Heat-bath dynamics of the paths of a 3-state Markov chain

A doubly infinite sequence of the letters a, b, c is a stationary Markov chain, whose transition matrix is [[1,1,1], [2,1,0], [1,1,1]]/3. At rate 1 each site is redrawn given all the others. Bound the generator's gap Δ in equilibrium.

All bounds are rounded outwards (lower ones down, upper ones up). The percentage width comes from the printed bounds, as does the percentage after “at least”, which is rounded down.

Minus the generator is H = Σhᵢ, with projectors hᵢ = 1 − (conditional average over site i). In each context, with a dot for that site, the odds of a:b:c are
1:2:1 in a·a c·a
1:1:1 in a·b c·b
1:0:1 in a·c c·c
1:1:0 in b·a
2:1:0 in b·b
Elsewhere its value is forced.
The moves connect all fillings of 2 or more sites, so only constants are invariant.

Path coupling gives Δ ≥ κ if a one-site difference between two copies always heals faster, by κ, than it spreads. The same update rule extends to forbidden configurations, so the copies may pass through those. The difference heals at rate 1, and spreads at the total variation by which it shifts a neighbour's law. When the site beyond is a, b, c, that is:
difference | left | right | worst total
a/b | 1/6, 1/6, 1/6 | 1/4, 1/3, 1/2 | 2/3
a/c | 1/2, 1/2, 1/2 | 0, 0, 0 | 1/2
b/c | 1/3, 1/3, 1/3 | 1/4, 1/3, 1/2 | 5/6
So κ = 1 − 5/6 = 1/6.

H² is H plus anticommutators, and only nearby ones can be negative. They obey {hᵢ,hⱼ} ≥ −c(hᵢ + hⱼ), with c the largest canonical correlation below 1 between the two sites, given the rest. The leading cases, one for each nonzero value:
context | joint weights | c²
a··a | [[1,2,1], [2,2,0], [1,2,1]] | 1/8
a··b | [[1,1,1], [2,1,0], [1,1,1]] | 1/6
a··c | [[1,0,1], [2,0,0], [1,0,1]] | 1/4
So c ≤ 1/2: H² ≥ (1 − 2c)H just fails.

The transfer matrix on a, b, c is [[1,1,1], [2,1,0], [1,1,1]]/3. From x²(x − 1) = 0 its top eigenvalue is 1, with left vector (4, 3, 2) and right (1, 1, 1). So P(aa) = 4/27, P(ab) = 4/27, P(ac) = 4/27, P(ba) = 2/9, P(bb) = 1/9, P(ca) = 2/27, P(cb) = 2/27, P(cc) = 2/27.

Upper bounds. A test function Σₓe^(ikx)uₓ gives Δ ≤ f/S, its Dirichlet form over its variance, per site. Below, [w] is 1 where the string w occurs and 0 elsewhere. For u = [a] at k = π, f sums probability × rate × |change|² over one direction of each move that contributes: (c→a)a 2/27 × 1/4 × 1; (c→a)b 2/27 × 1/3 × 1; (c→a)c 2/27 × 1/2 × 1; a(b→a)a 8/81 × 1/4 × 1; a(b→a)b 4/81 × 1/3 × 1; b(b→a)a 2/27 × 1/2 × 1; b(b→a)b 1/27 × 2/3 × 1; c(b→a)a 4/81 × 1/4 × 1; c(b→a)b 2/81 × 1/3 × 1. S is the Fourier sum of the covariances at all distances. The best few distinct bounds from each length of string, with k the best multiple of π/2 or π/3 for each u:
u | mean | covariance at distance 0, 1, … | k | S | f | Δ ≤
[a] | 4/9 | 20/81, −4/81, 0 | π | 28/81 | 11/54 | 33/56
[c] | 2/9 | 14/81, 2/81, 0 | 0 | 2/9 | 23/162 | 23/36
[a] − [b] | 1/9 | 62/81, −10/81, 0 | π | 82/81 | 103/162 | 103/164
[b] − [c] | 1/9 | 44/81, 8/81, 0 | 0 | 20/27 | 73/162 | 73/120
[ac] | 4/27 | 92/729, −16/729, −4/729 | π/2 | 100/729 | 32/243 | 24/25
[ba] | 2/9 | 14/81, −4/81, 0 | π | 22/81 | 20/81 | 10/11
[aba] | 8/81 | 584/6561, −64/6561, 80/6561 | π | 904/6561 | 308/2187 | 231/226
[bac] | 2/27 | 50/729, −4/729, −4/729 | π | 50/729 | 37/486 | 111/100
Optimizing u on 2, 3, 4, 5, 6 sites (5, 13, 34, 89, 233 parameters, 0.4 s) gives Δ ≤ 0.5851, 0.581370, 0.581347, 0.581347, 0.581347.

Lower bounds. Let εₘ be the least nonzero level of m consecutive terms with the worst fixed boundary. Terms more than 1 apart commute, so their products are ≥ 0, and ‖h‖ ≤ 1. Squaring the block and adding its translates, as Knabe did, then gives Δ ≥ (mεₘ − 1)/(m − 1). Gosset and Mozgunov's weights j(m + 1 − j) on the terms give (28/27)(ε₆ − 3/28) at m = 6. A semidefinite program also finds a γ for which H² − γH splits into positive m-term pieces and positive distant products, so Δ ≥ γ.
m | largest matrix | εₘ ≥ | that boundary | Knabe | Gosset–Mozgunov | unknowns in the program | γ | seconds
2 | 8 | 1/2 | a…c | none | none | 16 | 0.551 | 0.04
3 | 21 | 1/2 | a…c | 1/4 | 5/18 | 155 | 0.58114 | 0.1
4 | 55 | 1/2 | a…c | 1/3 | 5/14 | 1180 | 0.581346 | 1
5 | 144 | 0.499999 | a…c | 0.374 | 0.390 | – | not run | 0.07
6 | 377 | 0.499999 | a…c | 0.399 | 0.407 | – | not run | 0.6

So 0.581346 ≤ Δ ≤ 0.581347, a width of under 0.001% of the upper bound. The level ε₆ ≤ 0.500001, with ≈0, ≈0, ≈0, ≈0, 50, 50% of its energy on successive terms (averaged over its degenerate states), lies at least 13% below Δ: the ends put it inside the bulk gap.